Shooting with a truncated series for a quadratic-plus-sextic potential on the line

(a) A particle on the line has H = −d²/dx² + V with V = 9x⁶ + x²/4 (ħ²/2m = 1). E₀ is its lowest energy. Enclose E₀ with a few terms of a Taylor series.
(b) E₀ is its lowest energy among odd states. The rest is as in (a).

(a) The ground state has no node, so work among even states. By symmetry all formulas are written for x > 0.

Solve (H − E)Pφ = 0 by a series P = Σcₙxⁿ with c₀ = 1, and cut it off, leaving (H − E)Pφ = Rφ. If P > 0 and R ≥ 0, Barta's inequality gives E₀ ≥ E. If R ≤ 0 up to a first zero of P, then Pφ cut off there is a trial state, and E₀ ≤ E.

With E = 3/2 and φ = e^(−2x²), n(n − 1)cₙ = (8n − 27/2)cₙ₋₂ − (63/4)cₙ₋₄ + 9cₙ₋₈. So c₂ = (5/2)/2 = 5/4 and c₄ = (185/8 − 63/4)/12 = 59/96. Stopping there,
  P = 59x⁴/96 + 5x²/4 + 1 > 0
  R = 177x¹⁰/32 + 45x⁸/4 − 87x⁶/128 + 97x⁴/64 = x⁴(x² − 1/3)²(177x²/32 + 873/64) + 83x⁸/64 + 2995x⁶/384 ≥ 0
so E₀ ≥ 3/2 = 1.5.

With E = 9/4 and φ = e^(−2x²), n(n − 1)cₙ = (8n − 57/4)cₙ₋₂ − (63/4)cₙ₋₄ + 9cₙ₋₈. So c₂ = (7/4)/2 = 7/8, c₄ = (497/32 − 63/4)/12 = −7/384 and c₆ = (−315/512 − 441/32)/30 = −2457/5120. Stopping there,
  P(2) = 1 + 7/2 − 7/24 − 2457/80 < 0
  −R = 22113x¹²/5120 + 21x¹⁰/128 − 316071x⁸/20480 + 298743x⁶/20480 = x⁶(x² − 5/4)²(22113x²/5120 + 18353/2048) + 2x¹⁰ + 18191x⁸/81920 + 95819x⁶/163840 ≥ 0 up to x = 2
so E₀ ≤ 9/4 = 2.25.

So 1.50 ≤ E₀ ≤ 2.25, a gap of 37% of the zero-point energy. Numerically (uncertified) E₀ ≈ 2.027. On the same scale the lower bound misses it by 26%, and the upper by 11%.

(b) Writing ψ = xf(|x|) makes f a radial function in 3 dimensions, with ∇²f = f″ + 2f′/x and weight x². Below, x stands for |x|.

With E = 6 and φ = e^(−9x²/4), n(n + 1)cₙ = (9n − 21/2)cₙ₋₂ − 20cₙ₋₄ + 9cₙ₋₈. So c₂ = (15/2)/6 = 5/4 and c₄ = (255/8 − 20)/20 = 19/32. Stopping there,
  P = 19x⁴/32 + 5x²/4 + 1 > 0
  R = 171x¹⁰/32 + 45x⁸/4 − 23x⁶/8 + 53x⁴/64 = (529/212)x⁴(x² − 53/92)² + 171x¹⁰/32 + 464x⁸/53 ≥ 0
so E₀ ≥ 6.

With E = 8 and φ = e^(−2x²), n(n + 1)cₙ = (8n − 12)cₙ₋₂ − (63/4)cₙ₋₄ + 9cₙ₋₈. So c₂ = 4/6 = 2/3, c₄ = (40/3 − 63/4)/20 = −29/240 and c₆ = (−87/20 − 21/2)/42 = −99/280. Stopping there,
  P(2) = 1 + 8/3 − 29/15 − 792/35 < 0
  −R = 891x¹²/280 + 87x¹⁰/80 − 1851x⁸/160 + 16761x⁶/2240 = x⁶(x² − 1)²(891x²/280 + 4173/560) + 171x⁸/1120 + 69x⁶/2240 ≥ 0 up to x = 2
so E₀ ≤ 8.

So 6.00 ≤ E₀ ≤ 8.00, a gap of 26% of the height above the bottom of the well. Numerically (uncertified) E₀ ≈ 7.618. On the same scale the lower bound misses it by 21%, and the upper by 5.0%.